Two electrons in a plane and a fixed charge of −0.5 in a trap, antisymmetric: a lower bound from the local energy, built term by term

Electrons 1 and 2 move in the xy plane around a fixed centre of charge −0.5. Their distances from it are a and b, and from each other u, and ∇ acts on the coordinates of both. A harmonic trap of frequency 1.5 pulls both towards the centre. E is the lowest level with orbital angular momentum 0 whose spatial wave function is antisymmetric in 1 and 2 and even under y → −y. In atomic units
  H = −∇²/2 + V, with V = 1/(2a) + 1/(2b) + 1/u + 9a²/8 + 9b²/8.
A large variational calculation gives E ≈ 8.39522 (computed). The task is to prove a lower bound without a basis set.

Use Hylleraas's coordinates s = a + b, t = a − b and u. Let p = ab, and let c = (a² + b² − u²)/(2ab) be the cosine of the angle at the centre. So V = 1/u + s/(2p) + 9s²/16 + 9t²/16, and the configurations are |t| ≤ u ≤ s. The lowest state is unique and has no nodes beyond those that its symmetry forces, so it is χ times a function of s, t and u that is even in t, where χ = st. As ∇²χ = 0, ∇²(χf) = χΔf, where Δf = ∇²f + 2∇χ·∇f/χ. Then
  |∇s|² = 2, |∇t|² = 2, |∇u|² = 2, ∇s·∇t = 0, ∇s·∇u = s(1 − c)/u, ∇t·∇u = t(1 + c)/u, Δs = 4/s + s/p, Δt = 4/t − t/p, Δu = 6/u.

The local energy of φ = χ exp(−S) is
  W = Hφ/φ = V + ΔS/2 − |∇S|²/2.
For any state ψ of this form, integration by parts gives ⟨ψ|H − W|ψ⟩ = ∫|∇ψ − ψ∇φ/φ|²/2 ≥ 0, so E ≥ inf W (Barta's inequality). Here S must be finite inside the region. It may have cusps, but no kink across a surface, which would add a delta function to W. W is concave in the coefficients of S, so optimizing them is a convex problem with one constraint for each configuration, and only a few constraints are active. Adding a multiple of f to S changes W at the rate Δf/2 − ∇S·∇f. It can raise the best bound by at most its coefficient times the sum of these rates, weighted by the active constraints' Lagrange multipliers. Limits are for ε → 0⁺. Where W diverges, the constraint is that its leading coefficient is not negative, and the rates are those of that coefficient. The rates use the printed coefficients. Multipliers and optimized values are only computed. The multipliers add up to 1, apart from those where W diverges, and negligible ones are left out. “Proved” means that W ≥ the bound, with its denominators cleared, was verified rigorously for all configurations by Bernstein subdivision. Proved bounds are rounded down, and the gaps and their percentages come from the bounds and E as printed.

Start with S = αs + βu + γ(a² + b²), for which
  W = 2α/s + (3β + 1)/u + 4γ − β² + 2γa/s + 2γa/t + 2γb/s − 2γb/t + (α + 1)s/(2p) + 9s²/16 + 9t²/16 − (α + γa + γb)² − (γa − γb)² − βs(1 − c)(α + γa + γb)/u − βt(1 + c)(γa − γb)/u.
With γ = 0.75, β = −0.15 and α = −0.2, E ≥ 7.79 is proved, which leaves a gap of 0.61 to the computed E.
At the optimum, the active constraints are:
  (1) s = 1.87, t = 0, u = 1.65 (124° apart as seen from the centre): multiplier 1
  (2) s = 1/ε, t = 0, u = 1/ε (both far away, in line on opposite sides of the centre): ε²W → 9/16 − γ², multiplier 2.7

Each new term comes from a scan of simple ones, with constants sized from the variational wave function. Every candidate in turn is added, with all the coefficients roughly optimized, and one is picked by how much of the gap it closes, with a penalty for a long Δf. The other candidates shown are sampled afterwards, favouring those that gain, but leaving out any that beat it or nearly tie. Pairs of the candidates shown are tried too, though some may be skipped. A pair is kept only if it looks clearly better than those tried that include the term picked and have no tiny coefficient. The search also tries dropping a term that it added earlier, or changing any constant in it. These tries are reported only when they are adopted.

Round 1. About 100 candidates are tried for a term δf, including these:
  f = t²/(10 + u²), Δf = 12/(10 + u²) − 2t²/(p(10 + u²)) − 8t²(3 + c)/(10 + u²)² + 16t²u²/(10 + u²)³.
  f = t²/(3 + u²), Δf = 12/(3 + u²) − 2t²/(p(3 + u²)) − 8t²(3 + c)/(3 + u²)² + 16t²u²/(3 + u²)³.
  f = t²/s, Δf = 12/s − 3t²/(sp).
  f = 1/(10 + s + u), Δf = −4/(s(10 + s + u)²) − 6/(u(10 + s + u)²) − s/(p(10 + s + u)²) + 8/(10 + s + u)³ + 4s(1 − c)/(u(10 + s + u)³).
  f = ln(1 + a) + ln(1 + b), Δf = 1/(a(1 + a)) + 2/(s(1 + a)) + 2/(t(1 + a)) − 1/(1 + a)² + 1/(b(1 + b)) + 2/(s(1 + b)) − 2/(t(1 + b)) − 1/(1 + b)².
With all the coefficients optimized again:
  f | rates at (1), (2) | weighted sum | best δ | bound
  t²/(10 + u²) | 0.47, 0 | 0.47 | 0.77 | 8.08
  t²/(3 + u²) | 1.0, 0 | 1 | 0.32 | 8.05
  t²/s | 3.2, 0 | 3.2 | 0.16 | 8.21
  1/(10 + s + u) | 0.0031, 0 | 0.0031 | 31 | 7.88
  ln(1 + a) + ln(1 + b) | −0.53, 0 | −0.53 | −0.78 | 8.15
Keep t²/s, so that S = αs + βu + γ(a² + b²) + δt²/s.
With δ = 0.16, γ = 0.75, β = −0.22 and α = −0.26, E ≥ 8.212 is proved, which leaves a gap of 0.18.
At the optimum, the active constraints are:
  (1) s = 2.16, t = 1.01, u = 1.48 (69° apart as seen from the centre): multiplier 0.62
  (2) s = 2.1, t = 1.38, u = 2.1 (in line on opposite sides of the centre): multiplier 0.38
  (3) s = 1/ε, t = 0, u = 1/ε (both far away, in line on opposite sides of the centre): ε²W → 9/16 − γ², multiplier 0.5
Constraint (2) lies on s = u, where
  W = γ(t + u)/t − γ(u − t)/t + (2α + 3β + 6δ + 1)/u + γ(t + u)/u + γ(u − t)/u + 4γ + 9t²/16 + 9u²/16 − 6δt²/(u(u² − t²)) + 2(α + 1)u/(u² − t²) − (α + β + 0.5γ(t + u) + 0.5γ(u − t) − δt²/u²)² − (0.5γ(t + u) − 0.5γ(u − t) + 2δt/u)².

Round 2. About 90 candidates are tried for a term ηf, including these:
  f = ln(10 + s + u), Δf = 4/(s(10 + s + u)) + 6/(u(10 + s + u)) + s/(p(10 + s + u)) − 4/(10 + s + u)² − 2s(1 − c)/(u(10 + s + u)²).
  f = ln(0.2 + s − u), Δf = 4/(s(0.2 + s − u)) − 6/(u(0.2 + s − u)) + s/(p(0.2 + s − u)) − 4/(0.2 + s − u)² + 2s(1 − c)/(u(0.2 + s − u)²).
  f = u²/(20 + s²), Δf = 16/(20 + s²) − 8s²(1 − c)/(20 + s²)² − 12u²/(20 + s²)² − 2s²u²/(p(20 + s²)²) + 16s²u²/(20 + s²)³.
  f = ln(1 + s − u), Δf = 4/(s(1 + s − u)) − 6/(u(1 + s − u)) + s/(p(1 + s − u)) − 4/(1 + s − u)² + 2s(1 − c)/(u(1 + s − u)²).
  f = s², Δf = 12 + 2s²/p.
  f = ln(10 + u²), Δf = 16/(10 + u²) − 8u²/(10 + u²)².
  f = u²/(s + u), Δf = 16/(s + u) − 4s(1 − c)/(s + u)² − 4u²/(s(s + u)²) − 14u/(s + u)² − su²/(p(s + u)²) + 4su(1 − c)/(s + u)³ + 8u²/(s + u)³.
With all the coefficients optimized again:
  f | rates at (1), (2), (3) | weighted sum | best η | bound
  ln(10 + s + u) | −0.012, −0.023, 0 | −0.016 | −5.5 | 8.288
  ln(0.2 + s − u) | −2.2, 6.0, 0 | 0.92 | no gain (meaning under about 1% of what is left to gain)
  u²/(20 + s²) | 0.11, −0.11, 0 | 0.026 | 0.16 | 8.217
  ln(1 + s − u) | −0.80, 1.2, 0 | −0.04 | no gain
  s² | 0.56, 4.4, −3 | 0.52 | 0.028 | 8.222
  ln(10 + u²) | 0.20, −0.13, 0 | 0.075 | 0.26 | 8.226
  u²/(s + u) | 0.46, −0.61, 0 | 0.053 | no gain
Keep ln(10 + s + u), so that S = αs + βu + γ(a² + b²) + δt²/s + η ln(10 + s + u).
With η = −5.5, δ = 0.16, γ = 0.734, β = 0.217 and α = 0.14, E ≥ 8.286 is proved, which leaves a gap of 0.11.
At the optimum, the active constraints are:
  (1) s = 2.39, t = 1.52, u = 2.39 (in line on opposite sides of the centre): multiplier 0.572
  (2) s = 1.8, t = 0.71, u = 1.24 (76° apart as seen from the centre): multiplier 0.42
  (3) s = 5, t = 3.7, u = 5 (in line on opposite sides of the centre): multiplier 0.008
  (4) s = ε + ε², t = 0, u = ε² (both at the centre, in the same direction from the centre): ε²W → 3β + 0.3η + 1, multiplier 0.099

Round 3. About 90 candidates are tried for a term ζf, including these:
  f = ln(1 + a) + ln(1 + b).
  f = u³/(1 + s)², Δf = 30u/(1 + s)² − 12su(1 − c)/(1 + s)³ − 8u³/(s(1 + s)³) − 2su³/(p(1 + s)³) + 12u³/(1 + s)⁴.
  f = u/(1 + s)², Δf = 6/(u(1 + s)²) − 4s(1 − c)/(u(1 + s)³) − 8u/(s(1 + s)³) − 2su/(p(1 + s)³) + 12u/(1 + s)⁴.
  f = s²/(5 + s), Δf = 12/(5 + s) + 2s²/(p(5 + s)) − 12s/(5 + s)² − s³/(p(5 + s)²) + 4s²/(5 + s)³.
  f = su²/(20 + s² + t²).
  f = t²/(10 + s + u), Δf = 12/(10 + s + u) − 2t²/(p(10 + s + u)) − 4t²/(s(10 + s + u)²) − 2t²(5 + 2c)/(u(10 + s + u)²) − st²/(p(10 + s + u)²) + 4st²(1 − c)/(u(10 + s + u)³) + 8t²/(10 + s + u)³.
With all the coefficients optimized again:
  f | rates at (1), (2), (3), (4) | weighted sum | best ζ | bound
  ln(1 + a) + ln(1 + b) | −0.091, −0.085, −1.1, 0 | −0.097 | −0.60 | 8.341
  u³/(1 + s)² | −1.6, 1.3, −6.5, 0 | −0.42 | −0.0056 | 8.289
  u/(1 + s)² | −0.067, 0.11, 0.087, 3 | 0.31 | 0.34 | 8.312
  s²/(5 + s) | −0.073, 0.44, −4.1, 0 | 0.11 | 0.23 | 8.310
  su²/(20 + s² + t²) | −0.20, 0.45, −3.9, 0 | 0.043 | 0.15 | 8.290
  t²/(10 + s + u) | −0.30, 0.27, −1.7, 0 | −0.072 | −0.29 | 8.302
Keep ln(1 + a) + ln(1 + b), so that S = αs + βu + γ(a² + b²) + δt²/s + η ln(10 + s + u) + ζ(ln(1 + a) + ln(1 + b)).
With ζ = −0.6, η = −5, δ = 0.116, γ = 0.708, β = 0.168 and α = 0.464, E ≥ 8.341 is proved, which leaves a gap of 0.054.
At the optimum, the active constraints are:
  (1) s = 1.86, t = 1.24, u = 1.86 (in line on opposite sides of the centre): multiplier 0.58
  (2) s = 2.34, t = 0.22, u = 1.21 (61° apart as seen from the centre): multiplier 0.35
  (3) s = 4.8, t = 0, u = 4.8 (in line on opposite sides of the centre): multiplier 0.07

Round 4. About 80 candidates are tried for a term κf, including these:
  f = u³/(5 + s)², Δf = 30u/(5 + s)² − 12su(1 − c)/(5 + s)³ − 8u³/(s(5 + s)³) − 2su³/(p(5 + s)³) + 12u³/(5 + s)⁴.
  f = su²/(2 + s² + t²).
  f = t²/(0.5 + u), Δf = 12/(0.5 + u) − 2t²/(p(0.5 + u)) − 2t²(5 + 2c)/(u(0.5 + u)²) + 4t²/(0.5 + u)³.
One more from the sample is left out, because its weighted sum of rates is unreliable.
With all the coefficients optimized again:
  f | rates at (1), (2), (3) | weighted sum | best κ | bound
  u³/(5 + s)² | 0.065, 0.23, −2.9 | −0.085 | −0.032 | 8.343
  su²/(2 + s² + t²) | 0.86, 1.2, −7.7 | 0.38 | 0.049 | 8.353
  t²/(0.5 + u) | −0.98, 3.4, 1.1 | 0.70 | 0.014 | 8.345
Keep su²/(2 + s² + t²), so that S = αs + βu + γ(a² + b²) + δt²/s + η ln(10 + s + u) + ζ(ln(1 + a) + ln(1 + b)) + κsu²/(2 + s² + t²).
With κ = 0.05, ζ = −0.65, η = −3.3, δ = 0.104, γ = 0.725, β = −0.002 and α = 0.333, E ≥ 8.351 is proved, which leaves a gap of 0.044.

So far, S = 0.333s − 0.002u + 0.725(a² + b²) + 0.104t²/s − 3.3 ln(10 + s + u) − 0.65(ln(1 + a) + ln(1 + b)) + 0.05su²/(2 + s² + t²)
gives E ≥ 8.351. The gap is 7.3% of the first one. Optimized, all the terms give 8.353, and leaving out one that was added earlier would give:
  without t²/s: 8.214
  without ln(10 + s + u): 8.308
  without ln(1 + a) + ln(1 + b): 8.288

The search went further. Those steps are left out, as each gained little or was not proved, but they did lead to a better bound. The best one proved is E ≥ 8.357, which leaves a gap of 0.038, and comes from
  S = 0.305s + 0.0067u + 0.728(a² + b²) + 0.105t²/s − 3.4 ln(10 + s + u) − 0.6(ln(1 + a) + ln(1 + b)) + 0.05su²/(2 + s² + t²) + 0.007t⁴/s³.